A sum of squares for a compass model on a graph of six sites and seven bonds

Each site has a spin ½ with Pauli matrices X, Y, Z, and a string is a product of these. Enclose the lowest eigenvalue E₀ of
  (a) H = 3X₁X₂ + 2Z₂Z₃ + 3X₃X₄ + 3Z₃Z₅ + 3Y₄Y₅ + 3Z₄Z₆ + 3X₅X₆
  (b) H = −Z₁Z₂ − X₂X₃ − Z₃Z₄ − Y₃Y₅ − X₄X₅ − Y₄Y₆ − Z₅Z₆

Bounds are rounded outwards (lower ones down, upper ones up). Unless stated otherwise, percentages come from the rounded numbers as printed.

(a) Giving each term its own lowest eigenvalue, E₀ ≥ −20. The aim is to write the energy as a constant plus squares A†A, whose means cannot be negative. In A†A, two strings with real coefficients leave a cross term only if they commute, and a relative factor i reverses that. Take
  A₁ = 2X₃X₄ − 2X₅X₆ − iZ₂Y₃X₄
    A₁†A₁ = 9 − 8X₃X₄X₅X₆ + 4Z₂Z₃
  A₂ = 3 + X₃X₄ + Z₃Z₅ + Y₄Y₅ + Z₄Z₆ + X₅X₆
    A₂² = 14 + 6X₃X₄ + 6Z₃Z₅ + 6Y₄Y₅ + 6Z₄Z₆ + 6X₅X₆ + 2X₃X₄X₅X₆ + 2Z₃Z₄Z₅Z₆
  A₃ = 2Z₂ + Z₃ + 2iX₁Y₂
    A₃†A₃ = 9 + 4Z₂Z₃ + 8X₁X₂
Let W = A₁†A₁ + 4A₂² + 3A₃†A₃, and compare it with the energy term by term:
operator | coefficient in W | in 8H
X₁X₂ | 3·8 = 24 | 24
Z₂Z₃ | 4 + 3·4 = 16 | 16
X₃X₄ | 4·6 = 24 | 24
Z₃Z₅ | 4·6 = 24 | 24
Y₄Y₅ | 4·6 = 24 | 24
Z₄Z₆ | 4·6 = 24 | 24
X₅X₆ | 4·6 = 24 | 24
X₃X₄X₅X₆ | −8 + 4·2 = 0 | 0
Z₃Z₄Z₅Z₆ | 4·2 = 8 | 0
1 | 9 + 4·14 + 3·9 = 92 | 0
So 8H = W − 92 − 8Z₃Z₄Z₅Z₆. As ⟨W⟩ ≥ 0 and no string's mean exceeds 1 in size, E₀ ≥ (−92 − 8)/8 = −25/2 = −12.5.

For an upper bound, start from the uniform mixture with X₁X₂ = Z₃Z₅ = Z₄Z₆ = −1. With c = cos θ and s = sin θ, U = exp(iθG/2) has U†PU = cP + i·sPG if P anticommutes with G. Apply U in turn for
  G = Y₃X₄Z₅, c₁ = 15/17, s₁ = −8/17
  G = X₄Y₅Z₆, c₂ = 15/17, s₂ = 8/17
  G = Z₄X₅Y₆, c₃ = 12/13, s₃ = −5/13
  G = X₁Y₂Z₃, c₄ = 15/17, s₄ = 8/17
Only products of the fixed strings have nonzero means in the starting state, so ⟨X₁X₂⟩ = −c₄ = −15/17, ⟨Z₂Z₃⟩ = −s₄ = −8/17, ⟨X₃X₄⟩ = s₁c₃c₄ = −1440/3757, ⟨Z₃Z₅⟩ = ⟨Z₄Z₆⟩ = −c₁c₂c₃ = −2700/3757, ⟨Y₄Y₅⟩ = −c₁s₂ = −120/289, ⟨X₅X₆⟩ = c₁c₂s₃ = −1125/3757. This gives ⟨H⟩ = 3·(−15/17) + 2·(−8/17) + 3·(−1440/3757) + 3·(−2700/3757) + 3·(−120/289) + 3·(−2700/3757) + 3·(−1125/3757) ≤ −11.1940.

Hence −12.5 ≤ E₀ ≤ −11.1940, a gap of 12% of the trial energy's depth below the spectrum's mean (at 0). Numerically (uncertified) E₀ ≈ −12.4240, so the upper bound has 94% of the slack. Of the unrounded lower bound's slack in the ground state, in shares rounded to add up, the squares in turn hold 16%, 35%, 49%, and the leftover terms 0%.

(b) Term by term, E₀ ≥ −7. Take
  A₁ = 3 − X₄X₅ − 2Y₄Y₆ − 2Z₅Z₆
    A₁² = 18 − 6X₄X₅ − 12Y₄Y₆ − 12Z₅Z₆
  A₂ = 6 − 5Z₃Z₄ − 5Y₃Y₅ + 2iZ₁Y₂X₃ + 2iZ₃Y₄X₅ − 2iY₃X₄Z₅
    A₂†A₂ = 98 − 60Z₃Z₄ − 60Y₃Y₅ + 20Z₁Y₂Y₃Z₄ − 40X₄X₅ − 20Z₁Y₂Z₃Y₅
  A₃ = 4X₂ − 3X₃ + 3iZ₁Y₂ − iY₃Z₄ + iZ₃Y₅
    A₃†A₃ = 36 − 24X₂X₃ − 24Z₁Z₂ − 6Z₃Z₄ − 6Y₃Y₅ − 6Z₁Y₂Y₃Z₄ + 6Z₁Y₂Z₃Y₅
Let W = 20A₁² + 3A₂†A₂ + 10A₃†A₃:
operator | in W | in 240H
Z₁Z₂ | 10·(−24) = −240 | −240
X₂X₃ | 10·(−24) = −240 | −240
Z₃Z₄ | 3·(−60) + 10·(−6) = −240 | −240
Y₃Y₅ | 3·(−60) + 10·(−6) = −240 | −240
X₄X₅ | 20·(−6) + 3·(−40) = −240 | −240
Y₄Y₆ | 20·(−12) = −240 | −240
Z₅Z₆ | 20·(−12) = −240 | −240
Z₁Y₂Y₃Z₄ | 3·20 + 10·(−6) = 0 | 0
Z₁Y₂Z₃Y₅ | 3·(−20) + 10·6 = 0 | 0
1 | 20·18 + 3·98 + 10·36 = 1014 | 0
So 240H = W − 1014. As ⟨W⟩ ≥ 0, E₀ ≥ −4.225.

For an upper bound, start from the uniform mixture with Z₁Z₂ = Y₃Y₅ = Y₄Y₆ = 1. Apply U in turn for
  G = Z₄X₅Y₆, c₁ = 15/17, s₁ = 8/17
  G = Z₁Y₂X₃, c₂ = 15/17, s₂ = −8/17
  G = Y₄Z₅X₆, c₃ = 15/17, s₃ = −8/17
  G = Z₃X₄Y₆, c₄ = 24/25, s₄ = −7/25
Then ⟨Z₁Z₂⟩ = c₂ = 15/17, ⟨X₂X₃⟩ = −s₂c₄ = 192/425, ⟨Z₃Z₄⟩ = −c₁c₃s₄ = 63/289, ⟨Y₃Y₅⟩ = c₁c₂c₃c₄ = 3240/4913, ⟨X₄X₅⟩ = s₁ = 8/17, ⟨Y₄Y₆⟩ = c₁c₃c₄ = 216/289, ⟨Z₅Z₆⟩ = −c₁s₃c₄ = 576/1445. This gives ⟨H⟩ = −15/17 − 192/425 − 63/289 − 3240/4913 − 8/17 − 216/289 − 576/1445 ≤ −3.8281.

Hence −4.225 ≤ E₀ ≤ −3.8281, a gap of 10% of the trial energy's depth below the spectrum's mean (at 0). Numerically E₀ ≈ −4.2121, so the upper bound has 97% of the slack. The squares hold 32%, 37%, 31%.